Error bounds on the quadrupole moment Θ_xx of H₂GeNH

H₂GeNH has a symmetric H₂Ge–N unit in the yz plane, with z pointing from Ge to N, and H′ turned about z by τ from the +y side. It has Ge–H = 1.54 Å, Ge–N = 1.71 Å, N–H′ = 1.03 Å, ∠HGeN = 123°, ∠GeNH′ = 109° and τ = 0°. Ĥ is the Coulomb Hamiltonian of 8 electrons (34 more are frozen) in 8 orbitals: 14a′² 15a′² 16a′² 5a″² of Hartree–Fock (RHF) in cc-pVDZ, and the lowest 4 of the 5 virtual combinations closest to the STO-3G space. Its rounded integrals define a finite-basis problem, not the continuum one. Energies are in mEh, with totals counted from E(RHF) = −2131.453 Eh. The Fock levels are 14a′ −557 (42% on N), 15a′ −497 (48% on H), 16a′ −404 (76% on N), 5a″ −355 (67% on N), 6a″ 162 (67% on Ge), 17a′ 280 (45% on H), 18a′ 454 (56% on Ge) and 19a′ 517 (58% on Ge). Percentages are uncertified weights of orbitals on sets of like atoms and, below, of vectors in excitations i → a of the RHF determinant (only the largest are listed).

ψ is the lowest of 924 ¹A′ states (in Cs), and A is the quadrupole moment Θ_xx, ½Σq(3x² − r²) over all charges q, about the centre of nuclear charge (in ea₀²). Operators are projected on these states. Enclose ⟨A⟩ in ψ from the means E, a and standard deviations σ, Δ of Ĥ, A in trial states φ: the normalized Møller–Plesset wavefunctions through a given order. A sharp floor under the second level may be used. Bounds are rounded outwards. Widths are taken from the printed bounds; other table entries, intermediate steps and diagnostics use unrounded values.

As an exception, ratios quoted in the text come from the printed numbers. Bounds on sin θ and the margin after ± are rounded up, and the worst-case cos θ down.

The one-electron matrix of A has the rounded eigenvalues −2.5, 0.82, 1.44, 2.43, 2.77, 4.78, 5.33, 5.91, and the nuclei and frozen electrons add −24.20. Filling the unrounded ones from either end with 4 pairs gives A₋ = −19.9 ≤ A ≤ A₊ = 13.4. Shell by shell, RHF gives −24.202 (nuclei and frozen electrons) + 2×3.884 (14a′) + 2×4.039 (15a′) + 2×4.567 (16a′) + 2×0.342 (5a″) ≈ 1.46. The determinant's Δ² = 2×2.44² (5a″ → 6a″) + 2×1.80² (14a′ → 18a′) + 2×1.56² (15a′ → 18a′) + 2×1.29² (15a′ → 19a′) + 2×0.744² (16a′ → 19a′) + 2×0.644² (14a′ → 19a′) + … ≈ 5.42², and its σ² = 252² is 21% 5a″² → 6a″², 12% 16a′ 5a″ → 6a″ 19a′ and 7.3% 16a′ 5a″ → 6a″ 17a′. The second ¹A′ level (66% 5a″ → 6a″), rounded down, is β = 231. A verified Cholesky factorization of Ĥ − β plus a rank-one term proves that only ψ lies below it (this step needs the whole matrix, and is not timed below).

Write ψ = φ cos θ + χ sin θ, with χ ⊥ φ. Any admixture of levels above β adds to the spread of φ's energy, so (Temple, Eckart) tan θ ≤ σ/(β − E), which for order 1 is 93.16/(231 + 53.3): at worst, sin θ = 0.3114 and cos θ = 0.9502. If B ⪰ 0 has mean b in φ, Cauchy–Schwarz gives ⟨B⟩ ≥ ⟨ψ|B|φ⟩²/b ≥ (b cos θ − Δ sin θ)²/b for a positive bracket (Weinhold). Here a = 1.39 and Δ = 4.898. For B = A + 19.9 the bracket is 21.29×0.9502 − 4.898×0.3114 = 18.70, so ⟨A⟩ ≥ −19.9 + 18.70²/21.29 ≈ −3.5. For B = 13.4 − A the bracket is 12.01×0.9502 − 4.898×0.3114 = 9.89, so ⟨A⟩ ≤ 13.4 − 9.89²/12.01 ≈ 5.3. Without Δ, the bound a ± (A₊ − A₋) sin θ = 1.39 ± 10.4 is 2.4 times as wide.

The same steps for each trial state, with the milliseconds taken to find it, give:
φ | dimension | ms | E | σ | a | Δ | sin θ ≤ | lower | upper
RHF | 1 | <0.1 | 0.0 | 252 | 1.46 | 5.42 | 0.737 | −14.8 | 12.1
order 1 | 87 | 0.4 | −53.3 | 93.2 | 1.39 | 4.90 | 0.312 | −3.5 | 5.3
order 2 | 625 | 0.7 | −60.1 | 40.0 | 1.17 | 4.77 | 0.137 | −0.5 | 2.7
order 3 | 913 | 1 | −61.3 | 19.6 | 1.14 | 4.71 | 0.0670 | 0.4 | 1.9
order 4 | 924 | 1 | −61.5 | 9.87 | 1.12 | 4.69 | 0.0338 | 0.78 | 1.45
order 6 | 924 | 2 | −61.6 | 2.81 | 1.11 | 4.68 | 0.00962 | 1.02 | 1.21
order 8 | 924 | 3 | −61.6 | 0.977 | 1.114 | 4.68 | 0.00335 | 1.082 | 1.146

The RHF value, 1.4614, is first excluded by order 4, and order 8 proves that correlation in this space lowers ⟨A⟩ by 0.315 to 0.380 ea₀². ⟨A⟩ is positive, as order 3 is the first to prove. The width at order 8 is 18% of 0.347, the distance from RHF's 1.461 to the uncertified true 1.114.

Diagonalization (uncertified) gives E₀ = −61.58 and ⟨A⟩ = 1.1143, and locates the slack. For some of the trial states, the table compares the bound on sin θ that an exact E₀ would allow with the true value, and then shows what the error χ is made of and how much it changes ⟨A⟩:
φ | E − E₀ | Eckart's √((E − E₀)/(β − E₀)) | true sin θ | χ | unsigned cosine of χ and (A − a)φ | linear term, sin 2θ ⟨χ, Aφ⟩ | ⟨A⟩ − a
order 1 | 8.3 | 0.17 | 0.11 | 50% doubles | 0.27 | −0.29 | −0.27
order 2 | 1.5 | 0.072 | 0.046 | 52% doubles | 0.13 | −0.058 | −0.057
order 3 | 0.32 | 0.034 | 0.022 | 43% doubles | 0.14 | −0.028 | −0.028
order 4 | 0.073 | 0.016 | 0.0098 | 45% doubles | 0.063 | −0.0058 | −0.0058
order 6 | 0.0042 | 0.0038 | 0.0021 | 44% doubles | 0.0091 | −0.00018 | −0.00018

At order 2, the bound on sin θ is 3.0 times the truth: it allows for an error only 293 above E₀, while the root-mean-square excitation is 862. For order 2, (A − a)φ is 95% singles and χ mainly doubles, and taking the two as parallel overstates the linear term 7.7-fold.

With order 8's sin θ ≤ 0.00335, other observables are bounded too:
observable | range | RHF | a | Δ | lower | upper
occupation of 6a″, the number of electrons in that orbital | [0, 2] | 0 | 0.0799 | 0.367 | 0.0774 | 0.0824
dipole moment μ_y, Σqy over all charges q, about the centre of nuclear charge (in D) | [−13.6, 16] | 1.146 | 1.122 | 5.17 | 1.086 | 1.157

Varying Ge–N, with new orbitals, order 8 gives:
Ge–N | β − E | σ | sin θ ≤ | range | a | Δ | lower | upper
1.50 Å | 363 | 0.297 | 0.000817 | [−16.9, 14.3] | 1.591 | 4.53 | 1.584 | 1.599
1.71 Å | 293 | 0.977 | 0.00335 | [−19.9, 13.4] | 1.114 | 4.68 | 1.082 | 1.146
2.00 Å | 211 | 11.9 | 0.0564 | [−23.5, 13.5] | 0.7 | 5.01 | 0.0 | 1.3
2.30 Å | 128 | 29.5 | 0.225 | [−27.9, 15.4] | 1.0 | 5.40 | −2.8 | 4.0
2.70 Å | 30 | 28.4 | 0.684 | [−36.5, 20] | 2.2 | 5.57 | −21.1 | 15.3